Grand potential of free fermions on the stacked square–octagon lattice with two types of bond at T = 1

The infinite stacked square–octagon lattice has sites A, B, C and D in each cell (r₁,r₂,r₃). With a bare letter meaning cell 0, the bonds of type 1 are the translates of A–A(0,0,1), A–B, A–C, B–B(0,0,1), B–D, C–C(0,0,1), C–D and D–D(0,0,1); those of type 2 are the translates of A–D(0,−1,0) and B–C(−1,0,0). Spinless fermions hop with the one-particle matrix h, whose elements are −2 on type 1 and −1 on type 2, with site energies 2 measured from the chemical potential. With Boltzmann's constant 1, bound W = 1 − T ln 2 − Ω, where Ω is the grand potential per site.

Bounds are rounded outwards (lower ones down, upper ones up), and the gaps between them come from the printed numbers.

Over h's eigenvalues ε, Ω = ⟨ε⟩/2 − T⟨ln 2cosh(ε/2T)⟩. So W is the mean of g(x) = ln cosh((1/2)√x) over the spectrum of x = h². As a sum of T ln(1 + x/ν²) over Matsubara frequencies ν, g has derivatives of alternating sign. The largest absolute row sum of h is 11, so x ≤ 121.

Summing the squares in a row of hᵏ gives the diagonal of h²ᵏ.
h²: 5×2² + 1² = 21; h⁴: 21² + 9×8² + 5×4² + 4×2² = 1113; h⁶: 110² + 2×108² + 2×102² + 53² + 7×48² + 8×24² + 14×12² + 4×8² + 4×4² + 2×2² = 82125.

For k = 0, 1, …, the moments mₖ = ⟨xᵏ⟩ begin 1, 21, 1113, 82125, 7079857, 659988101, 64235364105, 6422545734717. The means of (121 − x)xᵏ begin 100, 1428, 52548, 2857268, 196674596, 15623196116.

A Gauss, Radau or Lobatto rule replaces the spectrum by a few weighted nodes with the same moments up to order K, fixing none, one or both ends of x's range as nodes. The others are the roots of a polynomial that is orthogonal under the weight which vanishes at those ends. The rule integrates a Hermite interpolant of g, whose remainder has one sign, so rules with a node at 0 give lower bounds and the others upper bounds.
K = 1: Lobatto gives (100/121) g(0) + (21/121) g(121), so W ≥ 0.834.
   Gauss gives g(21), so W ≤ 1.609.
K = 2: Radau gives (32/53) g(0) + (21/53) g(53), so W ≥ 1.167.
   Radau gives (625/667) g(357/25) + (42/667) g(121) ≈ 1.142 + 0.303, so W ≤ 1.445.
K = 3: Lobatto gives 0.5057 g(0) + 0.460871 g(4379/119) + 0.03339437 g(121) ≈ 0 + 1.079476 + 0.160522, so W ≥ 1.239.
   Gauss, from the roots of 7x² − 612x + 5061, gives 0.8295 g(9.248) + 0.1705 g(78.18) ≈ 0.725 + 0.636, so W ≤ 1.361.
K = 4: Radau, from the roots of 5061x² − 596582x + 11826721, gives 0.4170 g(0) + 0.48967 g(25.220) + 0.093360 g(92.658) ≈ 0 + 0.89335 + 0.38463, so W ≥ 1.277.
   Radau, from the roots of 12561x² − 823001x + 5151900, gives 0.7534 g(7.010) + 0.2259 g(58.51) + 0.02067 g(121) ≈ 0.527 + 0.708 + 0.099, so W ≤ 1.334.
K = 5: Lobatto, from the roots of x² − 99.1045x + 1645.99, gives 0.3797 g(0) + 0.490542 g(21.1017) + 0.117453 g(78.0028) + 0.01229 g(121) ≈ 0 + 0.79161 + 0.43727 + 0.05908, so W ≥ 1.287.
   Gauss, from the roots of 231159x³ − 32938071x² + 1037600407x − 4113468399, gives 0.6395 g(4.620) + 0.2937 g(38.93) + 0.06684 g(98.94) ≈ 0.315 + 0.713 + 0.286, so W ≤ 1.314.

Gaps are relative to the last row's midpoint, W ≈ 1.30, and some odd K are skipped.
K | W ≥ | W ≤ | gap/W
6 | 1.295 | 1.309 | 1.1%
7 | 1.2990 | 1.3055 | 0.50%
8 | 1.3009 | 1.3042 | 0.25%
10 | 1.30207 | 1.30294 | 0.067%
12 | 1.30238 | 1.30263 | 0.019%
14 | 1.302467 | 1.302536 | 0.0053%
These rules and 14 exact moments took 0.6 s. The high-temperature series begins with about 2.6250 − 5.7969 + 28.516 − 186.57 ≈ −161.2, with growing terms. Over a range of T, K = 8 gives:
T | W ≥ | W ≤
4 | 0.585711 | 0.585712
2 | 0.950861 | 0.950900
1 | 1.3009 | 1.3042
1/2 | 1.538 | 1.566
1/4 | 1.665 | 1.730

Now reverse the hopping's sign on the B–D bonds.
h²: 5×2² + 1² = 21; h⁴: 21² + 8×8² + 5×4² + 4×2² = 1049; h⁶: 110² + 2×102² + 2×92² + 53² + 4×48² + 8×24² + 14×12² + 2×8² + 4×4² + 2×2² = 68685.
The moments become 1, 21, 1049, 68685, 5026353, 389983621, …, first differing at m₂. With the same K for both models, it takes K = 6 to prove that this lowers Ω, by W ≥ 1.312 against the old bound, W ≤ 1.309.